The ground-state spin of Ni₆Cr₆ as a strip of 10 edge-sharing triangles

Sites 1, 2, 6, 7, 11, 12 are Ni²⁺ (s = 1); sites 3, 4, 5, 8, 9, 10 are Cr³⁺ (s = 3/2). H = Σ J Sᵢ·Sⱼ over 21 bonds (model values, cm⁻¹):
J = 16 on 1–3, 2–4, 3–4, 4–5, 4–6, 5–7, 6–8, 7–9, 8–9, 9–10, 9–11, 10–12
J = 12 on 2–3, 5–6, 7–8, 10–11
J = 10 on 3–5, 8–10
J = 4 on 1–2, 6–7, 11–12
Without diagonalizing, which total spin from 0 to 15 has the least energy E(S)? M is the total Sᶻ.

Bounds are rounded outwards (lower ones down, upper ones up). Differences and the percentage come from the printed bounds.

Lieb–Mattis fails on the loop 1–2–3–1, with its 3 antiferromagnetic bonds. A best collinear state turns 2, 3, 6, 7, 10, 11 down and frustrates 2–3, 4–5, 6–7, 8–9, 10–11, for an energy −465 + 2×112 = −241 and |M| = 1.

S(A) sums the spins on the sites A, and a ⊗ b → c gives the sizes of two spins and of their sum. In a coupled state Sᵢ acts as gᵢS(A) (projection theorem), with g = 1 at first. Joining A to B adds the energy K times the product S(A)·S(B), where K = Σ J gᵢgⱼ over the bonds between them:
  Align S(2,5) to 5/2: g = 2/5 for s = 1 and 3/5 for s = 3/2.
  Align S(4,7) to 5/2: g = 2/5 for s = 1 and 3/5 for s = 3/2.
  Align S(6,9) to 5/2: g = 2/5 for s = 1 and 3/5 for s = 3/2.
  Align S(8,11) to 5/2: g = 2/5 for s = 1 and 3/5 for s = 3/2.
  S₁₀ with S₁₂, 3/2 ⊗ 1 → 1/2: product (0.75 − 3.75 − 2)/2 = −2.5, K = 16, energy −40; g scales by (3.75 − 2.5)/0.75 = 5/3 and −2/3.
  S(8,11) with S(10,12), 5/2 ⊗ 1/2 → 2: product (6 − 8.75 − 0.75)/2 = −1.75, K = 10×(3/5)×(5/3) + 12×(2/5)×(5/3) + 4×(−2/3)×(2/5) = 254/15, energy −889/30; g scales by (8.75 − 1.75)/6 = 7/6 and −1/6.
  S₁ with S₃, 1 ⊗ 3/2 → 1/2: product (0.75 − 2 − 3.75)/2 = −2.5, K = 16, energy −40; g scales by (2 − 2.5)/0.75 = −2/3 and 5/3.
  S(6,9) with S(8,10,11,12), 5/2 ⊗ 2 → 1/2: product (0.75 − 8.75 − 6)/2 = −7, K = 16×(2/5)×(7/10) + 16×(3/5)×(7/10) + 16×(−5/18)×(3/5) + 16×(7/15)×(3/5) = 976/75, energy −6832/75; g scales by (8.75 − 7)/0.75 = 7/3 and −4/3.
  S(1,3) with S(2,5), 1/2 ⊗ 5/2 → 2: product (6 − 0.75 − 8.75)/2 = −1.75, K = 4×(−2/3)×(2/5) + 12×(2/5)×(5/3) + 10×(3/5)×(5/3) = 254/15, energy −889/30; g scales by (0.75 − 1.75)/6 = −1/6 and 7/6.
  S(1,2,3,5) with S(6,8…12), 2 ⊗ 1/2 → 5/2: product (8.75 − 6 − 0.75)/2 = 1, K = 12×(7/10)×(14/15) = 7.84, energy 7.84; g scales by (6 + 1)/8.75 = 4/5 and 1/5.
  S(1,2,3,5,6,8…12) with S(4,7), 5/2 ⊗ 5/2 → 0: product (0 − 8.75 − 8.75)/2 = −8.75, K = 5024/375, energy −8792/75.
So min E ≤ −2×40 − 2×889/30 − 6832/75 + 7.84 − 8792/75 = −25481/75, with S = 0. A matrix-product state certifies E(1) ≤ −366.43. Any sector with a lower bound above that is out.

Split H − 57M into solvable pieces, whose minima add up to a lower bound. M′ is a piece's own M:
  10 S₁·S₃ − 15M′ is least at 1 ⊗ 3/2 → 1/2: 10×(−2.5) − 15×(1/2) = −32.5; likewise S₁₀·S₁₂
  12 S₅·S₇ − 18M′ is least at 3/2 ⊗ 1 → 1/2: 12×(−2.5) − 18×(1/2) = −39; likewise S₆·S₈
  2 S₃·S(1,5) − 4M′ is least at 3/2 ⊗ 5/2 → 1: 2×(−5.25) − 4×1 = −14.5; likewise S₁₀·S(8,12)
  8 S₄·S(2,6) − 13M′ is least at 3/2 ⊗ 2 → 3/2: 8×(−3) − 13×(3/2) = −43.5; likewise S₉·S(7,11)
  2 S(1,2,3)² − 10M′ is least at spin 3/2: 2×3.75 − 10×(3/2) = −7.5; likewise S(10,11,12)²
  4 S(2,3,4)² − 16M′ is least at spin 1: 4×2 − 16×1 = −8; likewise S(9,10,11)²
  4 S(3,4,5)² − 12M′ is least at spin 1/2: 4×0.75 − 12×(1/2) = −3; likewise S(8,9,10)²
  4 S(4,5,6)² − 16M′ is least at spin 1: 4×2 − 16×1 = −8; likewise S(7,8,9)²
  S(5,6,7)² − 3M′ is least at spin 1/2: 0.75 − 3×(1/2) = −0.75; likewise S(6,7,8)²
  2 S(5,8)·S(6,7) − 4M′ is least at 3 ⊗ 2 → 1: 2×(−8) − 4×1 = −20
Bonds in several pieces get their full J: 10 + 4 + 2 = 16 on 1–3; 8 + 4 = 12 on 2–3; 2×8 = 16 on 2–4, 3–4, 4–5, 4–6; 8 + 2 = 10 on 3–5; 8 + 2×2 = 12 on 5–6; 12 + 2×2 = 16 on 5–7; 2×2 = 4 on 6–7 (and bonds equivalent by symmetry). The pieces' fields total 15 + 10 + 4 = 29 on 1, 12; 16 + 13 + 10 = 39 on 2, 11; 16 + 15 + 12 + 10 + 4 = 57 on 3, 10; 2×16 + 13 + 12 = 57 on 4, 9; 18 + 16 + 12 + 2×4 + 3 = 57 on 5, 8; 18 + 16 + 13 + 4 + 2×3 = 57 on 6, 7. The field missing on single spins costs at most 2×28×1 + 2×18×1 = 92. Subtract the squares' s(s+1) terms, 288.5. The sum is −2×32.5 − 2×39 − 2×14.5 − 2×43.5 − 2×7.5 − 2×8 − 2×3 − 2×8 − 2×0.75 − 20 − 92 − 288.5 = −714, so at M = S, E(S) ≥ −714 + 57S. That reaches −366.43 at S ≈ 6.10, and excludes S ≥ 7.

A moment bound minimizes ⟨H⟩ requiring only ⟨O†O⟩ ≥ 0 for spin polynomials O of a given degree, and that S² acts as S(S+1) in the moments used. Optimality adds two facts about a sector's lowest state: ⟨[H, Sᵢ·Sⱼ×Sₖ]⟩ = 0, and ⟨[O, [H, O]]⟩ ≥ 0 for O = Σ c Sᵢ·Sⱼ. Certified bounds on E(S) (costs are for S = 1), with a dash where one wasn't run:
S | multiplets | degree 1 (36 moments, <0.1 s) ≥ | degree 2 (1167, 1 s) ≥ | + optimality (1167, 4 s) ≥ | trial ≤
0 | 13,825 | −479.46 | −374.62 | −373.10 | −365.00
1 | 38,367 | −489.10 | −375.60 | −374.14 | −366.43
2 | 54,680 | −487.34 | −368.94 | −367.51 | −358.98
3 | 60,418 | −477.15 | −353.95 | – | –
4 | 56,451 | −457.72 | −330.67 | – | –
5 | 46,011 | −430.27 | −299.65 | – | –
6 | 33,123 | −396.40 | −261.18 | – | –
The spins not listed are already excluded.

Degree 1 removes none; degree 2 removes S = 3 to 6; optimality removes none. E(1) is enclosed to 7.71 cm⁻¹ (2.1% of 366.43). The bounds don't decide among S = 0, 1 and 2. The trial energy for S = 0 is 1.43 cm⁻¹ above that for 1, and E(0) is enclosed to 8.1.

Uncertified mean ⟨Sᶻᵢ⟩ at M = S = 1 in the last relaxation (trial state in brackets): 0.40 (0.44) on {1,12}, 0.33 (0.26) on {2,11}, −0.56 (−0.60) on {3,10}, 0.01 (0.08) on {4,9}, 0.65 (0.66) on {5,8}, −0.32 (−0.35) on {6,7}. Over all sites they add up to M, apart from rounding.